Two qubits with antisymmetric exchange, and one mode with anisotropic coupling

With Pauli matrices X, Y, Z and an untruncated oscillator a, in units of a's quantum,
H = Z₁ + Z₂ − 0.5(X₁Z₂ − Z₁X₂) + a†a + [(X₁ − 0.5iY₁)a† + h.c.].
Bound the ground energy E from below, by sums of squares and by constraints on the ground state's moments.

Bounds are rounded outwards (lower ones down, upper ones up). Gaps and percentages come from the printed numbers.

H is real. A Ritz state with up to 10 quanta gives E ≤ −2.75782905, which is S ≈ 0.522 below the uncoupled level at −2.236. Dropping the square A†A with A = X₁ − 0.5iY₁ + a leaves −1.25 + Z₂ − 0.5(X₁Z₂ − Z₁X₂), so E ≥ −2.8681, a gap of 0.21 S.

Any other squares A†A may be dropped too, if what remains acts on the qubits alone. Letting A combine a, a† and qubit operators of the same symmetry gives −2.7668, closing 92% of that gap. Further terms in A, the best pair first, with the runners-up in brackets:
Z₂a and Z₂a†: −2.7590, 99% closed (in their place, the pair with Z₁Z₂a would reach about −2.7626 and that with Z₁a −2.7629).
X₂a and X₂a†: −2.75833, 99.5% closed (in their place, the pair with iY₂a would reach about −2.75833 and that with X₁X₂a −2.75841).
Z₁X₂a and Z₁X₂a†: −2.757925, 99.9% closed (in their place, the pair with iZ₁Y₂a would reach about −2.757925 and that with iY₁X₂a −2.757941).

Pruned and rounded, such a certificate is H = R + Σ Qᵢⱼvᵢ†vⱼ, with Q positive semidefinite and given by its lower triangle:
v = (X₁, iY₁, iY₂, iX₁Y₂, X₁Z₂, iY₁Z₂, a, a†, Z₂a, Z₂a†),
Q = [0.832; −0.245, 0.16; −0.372, 0.066, 0.221; −0.405, 0.054, 0.242, 0.274; 0.009, −0.057, −0.019, −0.015, 0.191; 0.197, 0.07, −0.148, −0.184, −0.115, 0.247; 0.505, −0.183, −0.175, −0.193, 0, 0.068, 0.364; 0.298, −0.052, −0.175, −0.193, 0.014, 0.119, 0.141, 0.14; −0.313, 0.001, 0.177, 0.196, 0.181, −0.246, −0.141, −0.141, 0.352; 0.299, −0.05, −0.177, −0.196, 0.016, 0.123, 0.141, 0.141, −0.141, 0.144].
Expanding reproduces H's terms with oscillators, for example:
X₁a: 0.505 + 0.298 + 0.181 + 0.016 = 1
iY₁a: 0.183 − 0.052 + 0.246 + 0.123 = 0.5
a†a: 0.364 + 0.14 + 0.352 + 0.144 = 1
X₂a: 0.177 − 0.177 = 0
iY₂a: 0.175 − 0.175 = 0
X₁X₂a: 0.196 − 0.196 = 0
iX₁Y₂a: 0.193 − 0.193 = 0
X₁Z₂a: −0.313 + 0.299 + 0.014 = 0
iY₁Z₂a: −0.001 − 0.05 − 0.068 + 0.119 = 0
a²: 0.141 − 0.141 = 0
What remains is R = −2.209 − 0.484X₁ + 0.28Z₁ + 0.03X₂ + 0.56Z₂ + 0.038X₁X₂ − 0.5X₁Z₂ − 0.132(Y₁Y₂ − Z₁X₂) + 0.28Z₁Z₂, whose lowest eigenvalue gives E ≥ −2.788. This short version closes 73% of the first gap.

Allowing every A that is linear in the oscillator is the same as minimizing ⟨H⟩ over moments of degree 2 with all ⟨A†A⟩ ≥ 0, and gives −2.75782907. An eigenstate also has ⟨[H, O]⟩ = 0.
A ground state has ⟨O†[H, O]⟩ ≥ 0 as well, since O cannot lower its energy. One case limits the fourth moment:
O = a²: ⟨2X₁a†²a − iY₁a†²a + 2a†²a²⟩ ≤ 0.

With O running over the products whose commutator fits the degree, and ⟨Oᵢ†[H, Oⱼ]⟩ a positive matrix, these constraints leave the bound at −2.75782907, a gap of 3.8e-8 S, both at degree 2 (51 moments, 60 ms) and at degree 4 (125 moments, 0.2 s). The solver's residuals are bounded with the ground state's ‖aᵏψ‖ ≤ 1.5ᵏ, which follows from taking those powers for O. Maximizing ⟨H⟩ under all the constraints gives E ≤ −2.7578288 with no trial state.

With ⟨H⟩ held below the Ritz bound, the squares and commutators of degree 4, with the limits on fourth moments, enclose these moments of the equal mixture of ground states:
moment | optimum with squares of degree 2 (uncertified) | proved
⟨Z₁⟩ | −0.392 | [−0.3924, −0.3923]
⟨Z₂⟩ | −0.969 | [−0.9695, −0.9694]
⟨X₁Z₂⟩ | 0.915 | [0.9148, 0.9149]
⟨Z₁X₂⟩ | −0.223 | [−0.2228, −0.2227]
⟨X₁a⟩ | −0.805 | [−0.8051, −0.8050]
⟨iY₁a⟩ | −0.027 | [−0.0268, −0.0267]
⟨a²⟩ | 0.792 | [0.7916, 0.7917]
⟨a†a⟩ | 0.809 | [0.8094, 0.8095]